Two bosons and an impurity in a one-dimensional trap

Two identical bosons A of mass 1 and an atom B of mass 3 move on a continuous line, each in a harmonic trap with ħ = ω = 1. Pairs repel by gδ(x − x′), with g(AA) = 5 and g(AB) = 10. E is the lowest level of even parity of the internal motion, without the centre of mass's ½.

Bounds are rounded outwards (lower ones down, upper ones up). Gaps come from the printed numbers.

In mass-scaled coordinates this is a plane oscillator, where a pair of reduced mass μ makes a δ line of strength γ = g√μ: 5√(1/2) = 3.5355 for AA and 10√(3/4) = 8.6603 for AB. Each ordering fills a wedge of angle φ, with cos²φ = (1/2) × (3/4)/1² = 3/8 (52.24°) for AAB and cos²φ = (3/4) × (3/4)/3² = 1/16 (75.52°) for ABA. Free levels are 1, 3, 3, 5, 5, 5, 7, 7, …, and hard cores on all three pairs give 1 + 180°/75.52° in ABA, so 1 ≤ E ≤ 3.384.

In the free state with (0, 0) quanta along and across AA, √π V = 3.5355 + 2 × 8.6603 ≈ 20.856, so first order estimates 1 + 20.856/√π = 12.767, beyond even the hard-core value.

Weinstein weakens each line by letting it act on only n Hermite modes. With G their free resolvent, each negative eigenvalue of 1/γ + G(ε) is a level lifted above ε. Take ε = 2.41 and the mode exp(−x²/2), which leaves 1.91 for the motion across. On one line G = Γ(−0.705)/2Γ(−0.205) = 0.3784. Between lines √π G = Σⱼ C(2j, j) 4⁻ʲ cos²ʲφ/(2j + 1 − ε):
AA and AB: −1/1.41 + (3/16)/0.59 + (27/512)/2.59 + (135/8192)/4.59 + 0.00541/6.59 + …, so the whole series gives G = −0.2067
AB and the other AB: −1/1.41 + (1/32)/0.59 + (3/2048)/2.59 + 7.63×10⁻⁵/4.59 + 4.17×10⁻⁶/6.59 + …, so G = −0.3699.
On AA and the normalized sum of the AB modes (whose coupling to AA gains √2), 1/γ + G = [[0.2828 + 0.3784, −0.2923], [−0.2923, 0.1155 + 0.3784 − 0.3699]], with eigenvalues −0.0044 and 0.790. Of one free level under 2.41, none can stay, so E ≥ 2.41. At 2.46, [[0.722, −0.249], [−0.249, 0.201]] lifts zero of one, too few.

Rayleigh–Ritz with polynomials in each wedge's polar coordinates gives upper bounds. Gaps are relative to the shift from 1, about 2.20.
n | trial functions | lower | upper | gap | time
1 | hard cores | 2.41 | 3.39 | 45% | 80 ms
2 | 15 | 3.168 | 3.206 | 1.7% | 90 ms
4 | 45 | 3.1985 | 3.2018 | 0.15% | 0.10 s
8 | 91 | 3.20111 | 3.20169 | 0.026% | 0.14 s
16 | 191 | 3.20155 | 3.20169 | 0.0064% | 0.29 s
32 | 305 | 3.201647 | 3.201684 | 0.0017% | 0.65 s
So 3.201647 ≤ E ≤ 3.201684. Eight modes give 2.594 without AA (whose trial ⟨V⟩ is 0.022) and 1.726 without AB (whose trial ⟨V⟩ is 0.191).

The same methods enclose the other low levels of this symmetry.
level | free | bounds (lower at n = 8) | all cores hard
second | 3 | [3.80981, 3.80993] | 1 + 180°/52.24° ≈ 4.446 in AAB
third | 3 | [5.1507, 5.1532] | 3 + 180°/75.52° ≈ 5.383 in ABA
fourth | 5 | [5.73344, 5.73385] | 3 + 180°/52.24° ≈ 6.446 in AAB
fifth | 5 | [6.99999, 7.00096] | 5 + 180°/75.52° ≈ 7.383 in ABA
sixth | 5 | [7.1019, 7.1087] | 1 + 360°/52.24° ≈ 7.891 in AAB

Scaling all couplings:
g(AA), g(AB) | lower at n = 16 | upper
0.5, 1 | 1.85999 | 1.86018
2.5, 5 | 2.95685 | 2.95719
10, 20 | 3.298871 | 3.298937
50, 100 | 3.367037 | 3.367071